Ground-state phase diagram of the hard-core lattice gas on the stretched triangular lattice

The infinite stretched triangular lattice consists of the integer points (x, y) with x + y even, with metric R² = x² + 5y². Each site has an occupation n = 0 or 1, and H = Σ V nᵢnⱼ − Σ μ nᵢ, counting each pair once, with couplings labelled by symmetry class. No two particles may form a pair of class 1.

class | R² | example | pairs per site
1 | 4 | (0,0) to (2,0) | 1
2 | 6 | (0,0) to (1,1) | 2
3 | 14 | (0,0) to (3,1) | 2
5 | 20 | (0,0) to (0,2) | 1

Bound the ground-state energy per site, E₀, for all real V₂, V₃, V₅ and μ.

With spatial averages θ = ⟨n⟩ and P = ⟨nᵢnⱼ⟩, the energy per site is E = −μθ + 2V₂P₂ + 2V₃P₃ + V₅P₅. An inequality that holds in every state of a small cluster can be averaged over all the cluster's symmetry images. That makes it a linear constraint on these moments in any configuration, periodic or not. Below, a, b, c, … are the values on a cluster's sites, in order, and brackets give the classes of their pairs.

On the pair a (0,0), b (0,2) [in class 5], L₁ = ⟨b(1−a)⟩ = θ − P₅ ≥ 0.
On the triangle a (0,0), b (2,0), c (1,1) [ab excluded; ac, bc in class 2], the integer N = a+b−c has ⟨N⟩ = θ and ⟨N²⟩ = 3θ − 4P₂, so N(N−1) ≥ 0 gives L₂ = θ − 2P₂ ≥ 0.
On (−2,0), (0,0), (1,1) [ab excluded; bc in 2; ac in 3], (a+b−c)(a+b−c−1) ≥ 0 gives L₃ = θ − P₂ − P₃ ≥ 0.
On (0,0), (3,1), (0,2) [ab, bc in 3; ac in 5], (a−b+c)(a−b+c−1) ≥ 0 gives L₄ = θ − 2P₃ + P₅ ≥ 0.
On the parallelogram a (0,0), b (2,0), c (−1,1), d (1,1) [ab, cd excluded; ac, ad, bd in 2; bc in 3], N = a+b+c+d has ⟨N⟩ = 4θ and ⟨N²⟩ = 4θ + 6P₂ + 2P₃, so (N−1)(N−2) ≥ 0 gives L₅ = 1 − 4θ + 3P₂ + P₃ ≥ 0.
On the rhombus a (1,−1), b (0,0), c (2,0), d (1,1) [bc excluded; ab, ac, bd, cd in 2; ad in 5], N = a+b+c+d has ⟨N⟩ = 4θ and ⟨N²⟩ = 4θ + 8P₂ + 2P₅, so (N−1)(N−2) ≥ 0 gives L₆ = 1 − 4θ + 4P₂ + P₅ ≥ 0.
On a (0,0), b (2,0), c (−3,1), d (−1,1), e (1,1), f (3,1), g (5,1), k (0,2), l (2,2), add these lines, whose means follow the arrows:
  −(c + g) − 2(a + b + d + e + f + k + l) → −16θ
  ad + ae + be + bf + dk + ek + el + fl → 8P₂
  ac + af + bd + bg + ck + dl + fk + gl → 8P₃
  ak + bl → 2P₅
Over 117 allowed states the least sum is −4, so L₇ = 2 − 8θ + 4P₂ + 4P₃ + P₅ ≥ 0.

These, with the obvious P₂ ≥ 0, P₃ ≥ 0 and P₅ ≥ 0, enclose a polytope with 9 vertices. As E is linear, its least value at a vertex bounds E₀ from below.

vertex | k with Lₖ = 0 | θ | P₂ | P₃ | P₅ | E
I | 1, 2, 3, 4 | 0 | 0 | 0 | 0 | 0
II | 2, 3, 4, 5, 6, 7 | 1/2 | 1/4 | 1/4 | 0 | (V₂ + V₃ − μ)/2
III | 2, 7 | 1/3 | 1/6 | 0 | 0 | (V₂ − μ)/3
IV | 1, 3, 4, 5, 6 | 1/3 | 0 | 1/3 | 1/3 | (2V₃ + V₅ − μ)/3
V | 1, 2, 3, 5 | 1/2 | 1/4 | 1/4 | 1/2 | (V₂ + V₃ + V₅ − μ)/2
VI | 4, 6 | 1/4 | 0 | 1/8 | 0 | (V₃ − μ)/4
VII | 1, 5 | 1/4 | 0 | 0 | 1/4 | (V₅ − μ)/4
VIII | 5, 6, 7 | 1/4 | 0 | 0 | 0 | −μ/4
IX | 1, 2, 5, 7 | 2/5 | 1/5 | 0 | 2/5 | (2V₂ + 2V₅ − 2μ)/5

Periodic structures realize these:
I: the empty lattice.
II: particles only where x − y ≡ 0 mod 4 (2-site cell).
III: particles only where x − y ≡ 0 mod 3 (3-site cell).
IV: particles only where x ≡ 0 mod 3 (3-site cell).
V: particles only where x ≡ 0, 1 mod 4 (4-site cell).
VI: particles only where 3x − y ≡ 0 mod 8 (4-site cell).
VII: particles only where x ≡ 0 mod 4 (4-site cell).
VIII: particles only at (0,0), with periods (4,0), (2,2) (4-site cell).
IX: particles only where x ≡ 0, 1 mod 5 (5-site cell).

As all 9 are realized, the bound is always exact. A realized vertex is a ground state wherever no adjacent vertex (in brackets) is lower, for example:
VII: μ ≥ V₅ (I), 8V₃ + V₅ ≥ μ (IV), V₅ ≤ 0 (VIII), 8V₂ + 3V₅ ≥ 3μ (IX).
VIII: μ ≥ 0 (I), 2V₂ + 2V₃ ≥ μ (II), 4V₂ ≥ μ (III), 8V₃ + 4V₅ ≥ μ (IV), V₃ ≥ 0 (VI), V₅ ≥ 0 (VII), 8V₂ + 8V₅ ≥ 3μ (IX).
IX: μ ≥ V₂ + V₅ (I), V₂ + 5V₃ ≥ 4V₅ + μ (II), μ ≥ V₂ + 6V₅ (III), V₂ + 5V₃ + V₅ ≥ μ (V), 3μ ≥ 8V₂ + 3V₅ (VII), 3μ ≥ 8V₂ + 8V₅ (VIII).

The last table starts from the box in which each moment has its own range, and admits the Lₖ by cluster size. It counts the region's vertices and those that a structure realizes. The searches whose results were kept took 0.1 s, with candidate clusters and inequalities already listed.

inequalities | vertices | realized | relative volume
none | 16 | 1 | 755
up to 2 sites | 12 | 1 | 378
up to 3 sites | 9 | 1 | 63.0
up to 4 sites | 9 | 8 | 1.03
up to 9 sites | 9 | 9 | 1.00